Stark shift of diphosphane at 150 kV/cm

Treat diphosphane (SMILES PP), with the dihedral (lone pair)–P–P–(lone pair) near 80°, as a rigid rotor with principal axes a, b and c, ignoring nuclear spin and any torsion or inversion (whose tunnelling can average away a component of a real dipole). Its calculated dipole (B3LYP/def2-SVPD) is 0.91 D along the c axis. With no angular momentum about the field, a state is a function of the field's direction n = (x, y, z) in the frame (a, b, c). In GHz, with its rounded rotational constants, a coupling of 0.5034 per D·kV/cm and L = −i n×∇ on the unit sphere,

H = 64.33 L_x² + 5.64 L_y² + 5.627 L_z² − 68.7z.

Bound its lowest eigenvalue E, and how well 150 kV/cm orients the dipole. All claims are about this model, not about experiment.

Bounds, including derived ones and any figure marked "at least", are rounded outwards (lower ones down, upper ones up). Gaps and percentages come from the printed bounds.

The field term alone gives E ≥ −68.7. To use the kinetic energy, take Barta's bound E ≥ min Hψ/ψ with ψ = exp(k·n). The linear part of this local energy is (69.97k_z − 68.7)z, when k_x = k_y = 0, and the rest is −64.33(n×k)_x² − 5.64(n×k)_y² − 5.627(n×k)_z². Cancelling the linear part, with k ≈ (0, 0, 0.982), proves E ≥ −62.1. The better choice k = (0, 0, 0.6) has

Hψ/ψ ≈ −26.72z − 2.03x² − 23.16y².

Add 23.2(x² + y² + z² − 1), which is zero, and complete the squares:

21.17x² + 0.0412y² + 23.2(z − 0.5758)² − 30.89.

Done in exact fractions, this gives E ≥ −30.9.

From above, k = (0, 0, 0.8) has |⟨n⟩| = coth 2|k| − 1/(2|k|) = 0.45999, with |k| = 0.80000, and energy (0.45999/0.80000)(34.985·0.8² − 68.7·0.8). Hence E ≤ −18.7.

For a convergent ladder, keep the spherical harmonics up to J, and within the rest replace the field term by its minimum, −68.7. That lowers H and leaves only shell J + 1 coupled; higher shells lie above 5.627(J + 2)(J + 3) − 68.7. At J = 0 the coupled levels solve E = −68.7²/[3(1.27 − E)], the rest of shell 1 lies at −57.43 and 1.26, and the bound is the least of all these.

J | lower | Ritz (upper) | gap/|E| | time
0 | −58 | 0 | 294% | 4 ms
1 | −40 | −17 | 117% | 6 ms
2 | −19.91 | −19.57 | 1.7% | 6 ms
3 | −19.746 | −19.733 | 0.066% | 6 ms
4 | −19.74007 | −19.73986 | 0.0011% | 7 ms
5 | −19.740014 | −19.740010 | 2.0×10⁻⁵% | 10 ms
6 | −19.740013 | −19.740012 | 5.1×10⁻⁶% | 10 ms

So the exponentials miss E by 57% from below and 5.3% from above, and the ladder passes them at J = 2 and J = 2. Second-order perturbation theory, −(68.7²/69.97)/3 = −22.48, is too low by at least 2.7. Harmonic libration about the field, with quanta 27.84 and 94.02, gives half their sum less 68.7, or −7.77, too high by at least 11.

E is concave in the field, and its slope against the relative field is −68.7⟨cos⟩, for the angle between dipole and field. At 148.5 and 151.5 kV/cm it is at least −19.392 and −20.0902, against at most −19.74 midway. So (−19.392 + 19.74)/0.01 ≤ 68.7⟨cos⟩ ≤ (−19.74 + 20.0902)/0.01, and for diphosphane ⟨cos⟩ lies in [0.5065, 0.5098]. The next eigenvalue of this H, 11.267 above E without a field, lies in [−0.00102271, −0.00102245] by the last row's matrices, which is 19.7389 to 19.7390 above it.

Gaps and ratios use the printed bounds unless stated. Intermediate decimals and uncertified values are each rounded from full precision. The comparisons with E use the table's best bounds, which are tighter than the worked exponentials'.